First hole band in a continuum model of twisted bilayer MoTe₂ at 1.5°

Take a moiré period of 13.4 nm and a mass of 0.6 mₑ, rounded so that a wave p = (h, j), in reciprocal vectors 60° apart, costs 19|p|² = 19(h² + hj + j²) meV. Summing over g = (1, 0), (−1, 1), (0, −1), and with illustrative couplings, one valley's holes see −42 Σ cos(g·r + 128°) in layer 1 and −42 Σ cos(g·r − 128°) in layer 2. Tunnelling out of layer 2 multiplies by −24 Σ exp(iq·r), over q = (−1/3, −1/3), (2/3, −1/3), (−1/3, 2/3). Bloch vector k has p = k + G + K in layer 1 and k + G − K in layer 2, with K = (1/3, 1/3). G is any reciprocal vector. With bands E₁(k) ≤ E₂(k) ≤ …, bound the first one's width W and the gap Δ = min E₂ − max E₁, and test whether the band is topological.

Bounds not marked as approximate are rounded outwards (lower ones down, upper ones up), scaled squared distances up and margins down. Percentages and bounds on W and Δ come from the printed numbers.

The potential is at least −124.8 and the tunnelling at most 72 in norm, so H ≥ 19|p|² − 196.8. Using that on the waves beyond a cutoff, in the Schur complement, gives a lower matrix to set against Ritz's. At Γ and ±K, combine each wave with its turns by 120°, which takes (1, 0) to (−1, 1), and by 240°, weighted by 1, ωᵐ and ω²ᵐ, with ω = exp(2πi/3). H conserves this rotation index m, and the waves with |p|² ≤ 1/3 give these small matrices:

k | m | layer: diagonal entry | size of coupling | lowest level ≤ | with more waves
Γ | 0 | 1: 19/3 − 42 cos 128° ≈ 32.1911; 2: 19/3 − 42 cos 128° ≈ 32.1911 | 48 | −15.808 | [−42.266, −42.265]
Γ | 1 | 1: 19/3 − 42 cos 248° ≈ 22.067; 2: 19/3 − 42 cos 248° ≈ 22.067 | 24 | −1.933 | [−48.440, −48.439]
Γ | 2 | 1: 19/3 − 42 cos 8° ≈ −35.2579; 2: 19/3 − 42 cos 8° ≈ −35.2579 | 24 | −59.257 | [−81.724, −81.723]
K | 0 | 1: 19/3 − 42 cos 128° ≈ 32.1911; 2: 0 | 24√3 | −28.480 | [−81.004, −81.003]
K | 1 | 1: 19/3 − 42 cos 8° ≈ −35.2579 | – | −35.257 | [−80.974, −80.973]
K | 2 | 1: 19/3 − 42 cos 248° ≈ 22.067 | – | 22.067 | [−46.562, −46.561]

Inversion with the layers swapped gives −K the levels of K, with the same m. In the whole zone |k| ≤ 1/√3, and one lower matrix serves for all levels below −79 if the omitted waves lie higher:

waves | omitted waves at least | upper − lower for E₁ and E₂ at the corners
24 | 19(√(13/3) − 1/√3)² − 196.8 ≈ −154 | no bound
42 | 19(√(19/3) − 1/√3)² − 196.8 ≈ −125 | no bound
72 | 19(√(31/3) − 1/√3)² − 196.8 ≈ −65 | up to about 31
108 | 19(√(49/3) − 1/√3)² − 196.8 ≈ 31 | up to about 0.030
180 | 19(√(76/3) − 1/√3)² − 196.8 ≈ 180 | up to about 8.5×10⁻⁵

The symmetry k → −k, the rotations and a mirror with complex conjugation leave 1/12 of the zone, a triangle with corners Γ = (0, 0), M = (1/2, 0) and K = (1/3, 1/3). Cut it into cells, and let μ ≤ E₁ be the lower matrix's least eigenvalue. For any point c, μ − 19|k − c|² is concave in k, so its least value at the corners bounds the whole cell. With rounded entries, four triangles give E₁ ≥ −81.954:

corners | μ there | c | 19 × squared distance to c | least difference
Γ, (1/4, 0), (1/12, 1/12) | −81.724, −81.544, −81.662 | (0.11, 0) | 0.230, 0.373, 0.104 | −81.954
(1/12, 1/12), (1/4, 0), (1/6, 1/6) | −81.662, −81.544, −81.488 | (0.14, 0.07) | 0.051, 0.177, 0.241 | −81.729
(1/6, 1/6), M, K | −81.488, −81.243, −81.004 | (0.31, 0.14) | 0.332, 0.553, 0.807 | −81.820
(1/4, 0), M, (1/6, 1/6) | −81.544, −81.243, −81.488 | (0.31, 0.07) | 0.242, 0.527, 0.305 | −81.793

From above, freeze each cell's lowest state at its centre. Its energy is convex in k, so the corners prove E₁ ≤ −80.489, as the two worst cells each keep the better bound that the same test gave on a larger cell, from which they were cut:

corners | frozen state's energy there | bound kept from a larger cell
Γ, (1/4, 0), (1/6, 1/6) | −81.236, −81.391, −81.218 | –
(1/6, 1/6), (1/3, 1/12), K | −81.188, −81.187, −80.421 | −80.489 on (1/6, 1/6), M, K
(1/4, 0), M, (1/6, 1/6) | −81.379, −80.602, −81.209 | –
(1/3, 1/12), M, K | −81.142, −80.959, −80.484 | −80.489 on (1/6, 1/6), M, K

E₂ is bounded from below like E₁, after adding to the lower matrix a large multiple of the projector on the centre's lowest state, which has rank one. Conversely, E₁ ≤ −81.72369 at Γ, E₁ ≥ −81.00355 at K and E₂ ≤ −80.97327 at K, so Δ ≤ 0.03028 and W ≥ 0.72014. The slack is the distance to that, as a share of it. Now bisect the worst cell repeatedly, each half keeping its parent's bound if that is better. Here the corner values and distances aren't rounded.

triangles, at most | min E₁ ≥ | max E₁ ≤ | min E₂ ≥ | W ≤ | slack | time
4 | −81.938 | −80.489 | −81.272 | 1.449 | 101% | 0.6 s
16 | −81.724 | −80.972 | −80.985 | 0.752 | 4.4% | 2.9 s
64 | −81.72391 | −81.00349 | −80.97332 | 0.72042 | 0.039% | 8.8 s

So 0.72014 ≤ W ≤ 0.72042 and 0.03017 ≤ Δ ≤ 0.03028 meV. The band is isolated, with Δ/W ≥ 0.041, and has m = 2, 0 and 0 at Γ, K and −K. Up to sign, their sum is the Chern number modulo 3, so it isn't zero.

As the bias (half of which is added to layer 1, and half taken from the last layer) varies from its 0 meV, these are the lowest state's m and the least margin by which it lies below the next:

bias | Γ | K | −K
0 | 2, by 1.5 | 0, by 0.029 | 0, by 0.029
5 | 2, by 5.0 | 0, by 4.8 | 1, by 4.7
15 | 2, by 14 | 0, by 14 | 1, by 14
40 | 2, by 38 | 0, by 37 | 1, by 36
80 | 2, by 40 | 0, by 40 | 1, by 40

So bands 1 and 2 touch at −K between 0 and 5.